N-representability conditions along a potential curve: starting from 8 electrons in 6 orbitals of the molecule ClHS (SMILES SCl) with its S–H bond stretched to 1.55 Å

We compare three geometries.
A. The molecule ClHS (SMILES SCl), with its S–H bond stretched from 1.34 to 1.55 Å. Bond lengths in Å: S–Cl 2.03.
B. The molecule ClHS, with its S–H bond stretched from 1.34 to 2.20 Å. Bond lengths in Å: S–Cl 2.03.
C. The molecule ClHS, with its S–H bond stretched from 1.34 to 2.60 Å. Bond lengths in Å: S–Cl 2.03.

We keep 8 electrons in 6 localized RHF/cc-pVDZ orbitals, and freeze the other 26. Filled in the mean field: 1 = s(S), 2 = σ(S–Cl), 3 = p(S), 4 = σ(S–H). Empty: 5 = σ*(S–H), 6 = σ*(S–Cl).

H = Σ h_pq E_pq + ½ Σ (pq|rs)(E_pq E_rs − δ_qr E_ps), where E_pq = a_p†a_q + b_p†b_q, and a and b annihilate up and down electrons. Our bounds are for this finite model, defined by these rounded integrals, with h_pq = h_qp, (pq|rs) = (qp|rs) = (rs|pq) and all others zero. Repulsion integrals under 15 were replaced by their mean field. All energies are in millihartree. H leaves out the nuclear repulsion and the frozen electrons' energy, which change with the geometry, so only the gaps can be compared between geometries. Each integral is given at A/B/C.
h11 = −3562/−3568/−3552, h22 = −3327/−3276/−3253, h33 = −3174/−3103/−3088, h44 = −3292/−2749/−2570, h55 = −2688/−2520/−2409, h66 = −2752/−2691/−2669, h12 = −229/−249/−252, h14 = −234/−138/−95, h15 = −74/−59/−55, h16 = −103/−88/−88, h24 = −92/−36/−23, h25 = −43/0/0, h26 = −426/−401/−392, h45 = −390/−532/−595, h46 = −38/0/0, h56 = −4/−3/−2
(11|11) = 574/558/553, (11|22) = 348/349/349, (11|33) = 468/477/479, (11|44) = 362/345/334, (11|55) = 370/343/327, (11|66) = 387/390/390, (22|22) = 570/572/572, (22|33) = 357/358/358, (22|44) = 316/283/269, (22|55) = 307/279/266, (22|66) = 453/454/454, (33|33) = 476/480/481, (33|44) = 381/332/313, (33|55) = 365/322/304, (33|66) = 366/368/369, (44|44) = 573/426/379, (44|55) = 509/418/383, (44|66) = 325/289/275, (55|55) = 504/442/413, (55|66) = 316/285/272, (66|66) = 421/421/421
(12|12) = 23/24/24, (13|13) = 92/100/102, (14|14) = 26/42/46, (15|15) = 45/48/48, (16|16) = 56/58/59, (23|23) = 16/16/16, (26|26) = 110/110/110, (34|34) = 24/16/0, (35|35) = 18/0/0, (36|36) = 20/20/20, (45|45) = 134/147/155
(11|15) = −28/−16/0, (11|16) = −20/−28/−29, (11|26) = 100/103/103, (11|45) = 97/123/134, (11|56) = −23/0/0, (22|12) = 41/44/44, (22|16) = 62/65/66, (22|24) = 19/0/0, (22|26) = −31/−32/−32, (22|45) = 59/76/85, (22|46) = 19/0/0, (22|56) = 16/0/0, (33|12) = 15/16/16, (33|14) = 19/0/0, (33|26) = 83/84/84, (33|45) = 79/101/112, (44|14) = 44/37/28, (44|15) = 59/38/28, (44|25) = 22/0/0, (44|26) = 69/55/51, (44|45) = −32/−24/−19, (55|14) = 22/21/17, (55|15) = 39/26/20, (55|25) = 18/0/0, (55|26) = 64/51/45, (55|45) = −54/−54/−53, (66|12) = 20/21/21, (66|16) = 27/28/29, (66|45) = 65/82/91
(12|16) = 33/35/35, (13|34) = 21/0/0, (13|35) = 16/0/0, (13|36) = 0/15/15, (14|15) = 31/44/46, (15|16) = −16/0/0, (23|36) = 16/16/16, (26|45) = 27/31/32, (34|35) = 18/0/0

We want one set of conditions that bounds the energy E of the lowest singlet well at all three geometries. Which are needed where? The variational 2-RDM (two-electron reduced density matrix) lower bound, or bootstrap, is a semidefinite program. Its unknowns are the one- and two-body moments (expectation values), and it minimizes ⟨H⟩ under conditions that the true state meets. The moments that it finds, the minimizer, need not be those of any state. They can be taken real, and averaged over spin rotations and the changes of orbitals' signs that leave H unchanged. We start with the sum rules ⟨N⟩ = 8, ⟨E_pq N⟩ = 8⟨E_pq⟩ and ⟨S²⟩ = 0, and with ⟨O†O⟩ ≥ 0 for every O that removes two electrons (the P condition), adds two (Q) or moves one (G). At each step we try further conditions, going on to larger ones, up to a limit, if none gains much. We shortlist them by their results, and from that list keep the cheapest that lowers the largest gap at least nine tenths as much as the best.

For orbital 1, say, α1 = a1†a1, β1 = b1†b1, α1′ = 1 − α1, n1 = E11, m1 = 2 − n1, S1 is its spin, and z1 and s1 project on zero and single occupation. Numbers are computed in floating point unless they are called proved. Proved bounds are rounded outwards. Unproved energies and gains can be off by 1 in their last digit, as we round them so that they add up. Working uses the printed numbers, an expectation value given without working uses the unrounded moments, and a 0 may be a small number rounded.

The upper bounds come from trial states. Their main configurations are given as the number of electrons in each orbital, with their weights rounded down.
At A, the lowest singlet eigenvector is at −15986.064, with 222200 96.6%, 222020 1.6%, 202202 0.92%, 022202 0.17%, 212111 0.10%, 122120 0.10%.
At B, the lowest singlet eigenvector is at −15240.350, with 222200 88.8%, 222020 9.1%, 202202 0.82%, 122120 0.30%, 222110 0.17%, 022202 0.14%.
At C, the lowest singlet eigenvector is at −14997.020, with 222200 80.8%, 222020 16.9%, 202202 0.75%, 222110 0.45%, 122120 0.26%, 202022 0.17%.

Step 1. P, Q and G leave gaps of 0.716, 1.182 and 1.085.

We look at A. We show a few of the moments, rounded, in units of 10⁻⁴. We mostly pick ones that differ a lot from the trial state's, or that a test below depends on.
moment | meaning | trial state | minimizer
m1n5 | holes in s(S) times electrons in σ*(S–H) | 65 | 108
m2m4 | holes in σ(S–Cl) times holes in σ(S–H) | 20 | 134
m2n5 | holes in σ(S–Cl) times electrons in σ*(S–H) | 21 | 151
m4n6 | holes in σ(S–H) times electrons in σ*(S–Cl) | 23 | 180
n5n6 | electrons in σ*(S–H) times electrons in σ*(S–Cl) | 26 | 214
E51² | a pair from s(S) to σ*(S–H) | −567 | −666
E61² | a pair from s(S) to σ*(S–Cl) | −840 | −897
Against the trial state, the minimizer changes the terms of H that move no electrons by +1.78. Among the others, it saves most on moving a pair from s(S) to σ*(S–H) (−0.44), then a pair from s(S) to σ*(S–Cl) (−0.32), then two electrons from σ(S–Cl) and σ(S–H) to σ*(S–H) and σ*(S–Cl) (−0.32).
With K = n5 + n6 electrons excited, ⟨K(K − 1)⟩/⟨K⟩ would be 1 for double excitations alone. It is 1.03 in the trial state and 1.54 in the minimizer, whose excitations come in larger bunches.

We look at B. The unit is now 10⁻⁵.
moment | meaning | trial state | minimizer
z3 | p(S) empty | 81 | 192
m3n5 | holes in p(S) times electrons in σ*(S–H) | 111 | 678
n5n6 | electrons in σ*(S–H) times electrons in σ*(S–Cl) | 667 | 1729
S3·S5 | spin correlation of p(S) and σ*(S–H) | 0 | −68
E62E54 | electrons from σ(S–Cl) to σ*(S–Cl) and from σ(S–H) to σ*(S–H) | −6876 | −8470
Against the trial state, the minimizer changes the terms of H that move no electrons by +2.63. Among the others, it saves most on moving two electrons from σ(S–Cl) and σ(S–H) to σ*(S–H) and σ*(S–Cl) (−0.99), then an electron from σ(S–H) to σ*(S–H) (−0.93), then a pair from s(S) to σ*(S–H) (−0.76).

To find the numbered tests, we scan thousands of simple inequalities at the minimizer, and pick a few that it breaks, favouring short ones with a large estimated gain.

(1) The spin of σ*(S–H) can couple to p(S) only while that holds one electron, and S3·S5 is −¾ in a singlet and ¼ in a triplet. So S3·S5 ≥ −¾ s3.
⟨¾ s3 + S3·S5⟩ = ¾(44) + (−68) = −35, which is impossible. The trial state gives 0.

(2) The spin of p(S) can't pair fully with σ(S–H) and σ*(S–H) at once. They have spin j ≤ 1, and its product with a spin ½ is at least −(j + 1)/2. So S3·(S4 + S5) ≥ −s3.
⟨s3 + S3·S4 + S3·S5⟩ = 44 + (−13) + (−68) = −37, which is impossible. The trial state gives 0.

We look at C.
moment | meaning | trial state | minimizer
m3 | holes in p(S) | 123 | 529
m4 | holes in σ(S–H) | 35188 | 34908
S3·S5 | spin correlation of p(S) and σ*(S–H) | 0 | −190
E54 | an electron from σ(S–H) to σ*(S–H) | −4580 | −4399
E62E54 | electrons from σ(S–Cl) to σ*(S–Cl) and from σ(S–H) to σ*(S–H) | −5469 | −7551
Against the trial state, the minimizer changes the terms of H that move no electrons by +1.70. Among the others, it saves most on moving two electrons from σ(S–Cl) and σ(S–H) to σ*(S–H) and σ*(S–Cl) (−1.33), then an electron from σ(S–H) to σ*(S–H) (−1.11), then a pair from s(S) to σ*(S–H) (−0.80).

(3) X = β3′ + α5 − α3′ − α4′ takes integer values, so X(X − 1) ≥ 0.
⟨½X(X − 1)⟩ = ⟨α3′ + α4′ − α3′β3′ + α3′α4′ − β3′α4′ − α3′α5 + β3′α5 − α4′α5⟩ = 265 + 17454 − 151 + 17 − 67 − 248 + 121 − 17451 = −60, which is impossible. The trial state gives 1.1.

Erdahl's T2 condition is ⟨O†O + OO†⟩ ≥ 0 for any sum O of products of a creator followed by two annihilators. The three-body terms cancel. T2′ extends T2 by letting each of its two squares add its own single annihilators, on any of the same orbitals, to O. Braces limit O to some orbitals. Three sets in braces give the orbitals for each of O's three factors. Doublet or quartet limits O to that spin. We can ask that a few orbitals have a positive reduced density matrix, with only the electron numbers and spins that the other orbitals can complete. Its higher moments are new unknowns, shared with any other condition on those orbitals.
A condition's cost is its number of Lagrange multipliers: one for an equation or inequality, and r(r + 1)/2 for each spin block with r rows, which makes 2034 for P, Q and G. Its gain is the rise in the bound when we add it and solve again.
To search for good orbitals for a type of condition, we estimate the gains of many choices at one geometry, solve with up to three of the most promising, and list the best at that geometry. Other candidates may just take the orbitals of a numbered test. In all we solve with 15 conditions, and list 7.
condition | cost | gain at A | gain at B | gain at C | largest gap
density matrix of {3,5} | 15 | 0.001 | 0.008 | 0.002 | 1.174
T2 on {3,5} | 39 | 0.001 | 0.008 | 0.002 | 1.174
T2′ on {3,5} | 81 | 0.001 | 0.008 | 0.002 | 1.174
density matrix of {1,2,6} | 91 | 0.012 | 0.180 | 0.186 | 1.002
density matrix of {3,4,5} | 91 | 0.005 | 0.034 | 0.083 | 1.148
quartet T2 on {1,2,5,6}†{2,5,6}{4,5,6} | 300 | 0.137 | 0.117 | 0.152 | 1.065
T2′ on {1,5}†{1,4,5}{1,4,5} | 321 | 0.003 | 0.026 | 0.016 | 1.156
We keep the density matrix of {1,2,6}, and the gaps become 0.704, 1.002 and 0.899.

Step 2. The largest gap is at B. The unit is now 10⁻⁴.
moment | meaning | trial state | minimizer
z3 | p(S) empty | 8 | 19
m3n5 | holes in p(S) times electrons in σ*(S–H) | 11 | 65
n5n6 | electrons in σ*(S–H) times electrons in σ*(S–Cl) | 67 | 173
S3·S5 | spin correlation of p(S) and σ*(S–H) | 0 | −6
E62E54 | electrons from σ(S–Cl) to σ*(S–Cl) and from σ(S–H) to σ*(S–H) | −688 | −843

(4) W = 3 S3·S5 + 2 S3·S4 vanishes unless p(S) has an unpaired electron. If only orbital 5 has one too, W ≥ −9/4, and if only 4 has, W ≥ −3/2. If both have, W is 5/4 in the quartet and −5/4 ± ½√7 in the doublets. So, rounding down, W ≥ −(21/8) s3.
⟨(21/8) s3 + 3 S3·S5 + 2 S3·S4⟩ = (21/8)(3) + 3(−6) + 2(−1) ≈ −12.1, which is impossible. The trial state gives 0.

(5) The spin of σ*(S–Cl) can couple to p(S) only while that holds one electron. So S3·S6 ≤ ¼ s3.
⟨¼ s3 − S3·S6⟩ = ¼(3) − 3 = −2.25, which is impossible. The trial state gives 0.

T1 is like T2, but for products of three annihilators.
We solve with 28 conditions, and list 11. From a long list like this one we also drop some at random, but never the best of all at that geometry.
condition | cost | gain at A | gain at B | gain at C | largest gap
(5) alone | 1 | 0.000 | 0.006 | 0.001 | 0.996
(4) alone | 1 | 0.000 | 0.020 | 0.020 | 0.982
(5) for every choice of orbitals | 30 | 0.004 | 0.013 | 0.001 | 0.989
T2 on {3,5} | 39 | 0.002 | 0.008 | 0.003 | 0.994
density matrix of {1,4,5} | 91 | 0.084 | 0.183 | 0.191 | 0.819
(4) for every choice of orbitals | 120 | 0.004 | 0.020 | 0.020 | 0.982
quartet T2 on {1,4,5,6} | 300 | 0.111 | 0.110 | 0.082 | 0.892
T1 on {3}{1,2,4,5,6}{1,2,4,5,6} | 380 | 0.015 | 0.048 | 0.010 | 0.954
density matrix of {1,3,4,5} | 507 | 0.208 | 0.486 | 0.411 | 0.516
quartet T2 on {1,2,5,6}†{1,4,5,6}{2,4,5,6} | 820 | 0.375 | 0.347 | 0.346 | 0.655
T1 on {1,2,3,4,5} | 875 | 0.264 | 0.280 | 0.138 | 0.761
We keep the density matrix of {1,3,4,5}, and the gaps become 0.496, 0.516 and 0.488.

Step 3. The largest gap is at B.
moment | meaning | trial state | minimizer
m2n5 | holes in σ(S–Cl) times electrons in σ*(S–H) | 58 | 173
m4n6 | holes in σ(S–H) times electrons in σ*(S–Cl) | 65 | 177
n5n6 | electrons in σ*(S–H) times electrons in σ*(S–Cl) | 67 | 216
E54 | an electron from σ(S–H) to σ*(S–H) | −367 | −362
E62E54 | electrons from σ(S–Cl) to σ*(S–Cl) and from σ(S–H) to σ*(S–H) | −688 | −832

We solve with 16 conditions, and list 6.
condition | cost | gain at A | gain at B | gain at C | largest gap
T2 on {1,2} | 39 | 0.000 | 0.000 | 0.000 | 0.516
quartet T2 on {2,4,5,6} | 300 | 0.117 | 0.024 | 0.018 | 0.492
T2 on {2,4,5} | 423 | 0.025 | 0.000 | 0.000 | 0.516
T2 on {2,3,6} | 423 | 0.008 | 0.004 | 0.004 | 0.512
density matrix of {2,4,5,6} | 507 | 0.298 | 0.321 | 0.329 | 0.198
T2′ on {2,3,6} | 606 | 0.008 | 0.005 | 0.005 | 0.511
We keep the density matrix of {2,4,5,6}, and the gaps become 0.198, 0.195 and 0.159.

Step 4. The largest gap is at A. The unit is now 10⁻⁵.
moment | meaning | trial state | minimizer
m2n5 | holes in σ(S–Cl) times electrons in σ*(S–H) | 208 | 323
n5n6 | electrons in σ*(S–H) times electrons in σ*(S–Cl) | 257 | 480
S4·S6 | spin correlation of σ(S–H) and σ*(S–Cl) | −7 | −27
E42 | an electron from σ(S–Cl) to σ(S–H) | 196 | 284
E54² | a pair from σ(S–H) to σ*(S–H) | −25771 | −25850

We solve with 27 conditions, and list 11.
condition | cost | gain at A | gain at B | gain at C | largest gap
T2′ on {3}†{3}{5,6} | 58 | 0.001 | 0.001 | 0.001 | 0.197
T2′ on {2,3} | 81 | 0.000 | 0.000 | 0.000 | 0.198
quartet T2 on {1,2,4,6} | 300 | 0.028 | 0.019 | 0.016 | 0.176
T2′ on {3,5,6} | 606 | 0.001 | 0.001 | 0.001 | 0.197
T2′ on {1,2,4} | 606 | 0.000 | 0.000 | 0.001 | 0.198
quartet T2 on {1,3,4,5}†{1,3,5,6}{2,3,5,6} | 820 | 0.013 | 0.001 | 0.001 | 0.194
T1 on {1,2,3,4,6} | 875 | 0.016 | 0.027 | 0.029 | 0.182
T2′ on {1,2}†{1,2,4,5}{1,2,4,6} | 1806 | 0.006 | 0.002 | 0.003 | 0.193
all of T1 | 2695 | 0.055 | 0.059 | 0.054 | 0.143
T2′ on {1,2,4,6}†{1,2,5,6}{1,2,5,6} | 3075 | 0.104 | 0.070 | 0.045 | 0.125
quartet T2 | 4095 | 0.125 | 0.100 | 0.072 | 0.095
We keep quartet T2, and the gaps become 0.073, 0.095 and 0.087.

The non-parallelity error, the largest gap less the smallest, has gone from 0.466 to 0.022. For comparison, P, Q and G would leave 0.294, 0.559 and 0.589 with all of T1 at a cost of 2695, or 0.011, 0.016 and 0.014 with all of T2′ at a cost of 30201.

For the conditions that we kept, the Lagrange multipliers write H as a constant plus terms with nonnegative expectation values (a sum-of-squares certificate, too long to print). Rounding them and the trial states, checking in exact arithmetic and rounding the result outwards proves −15986.137 ≤ E(A) ≤ −15986.063, −15240.445 ≤ E(B) ≤ −15240.349 and −14997.108 ≤ E(C) ≤ −14997.020.
Evaluating the certificate in the trial state shows where the remaining gap at B is, rounded so as to add up: 0.021 in P, 0.008 in Q, 0.015 in G, 0.001 in the density matrix of {1,2,6}, 0.019 in the density matrix of {1,3,4,5}, 0.010 in the density matrix of {2,4,5,6} and 0.021 in quartet T2.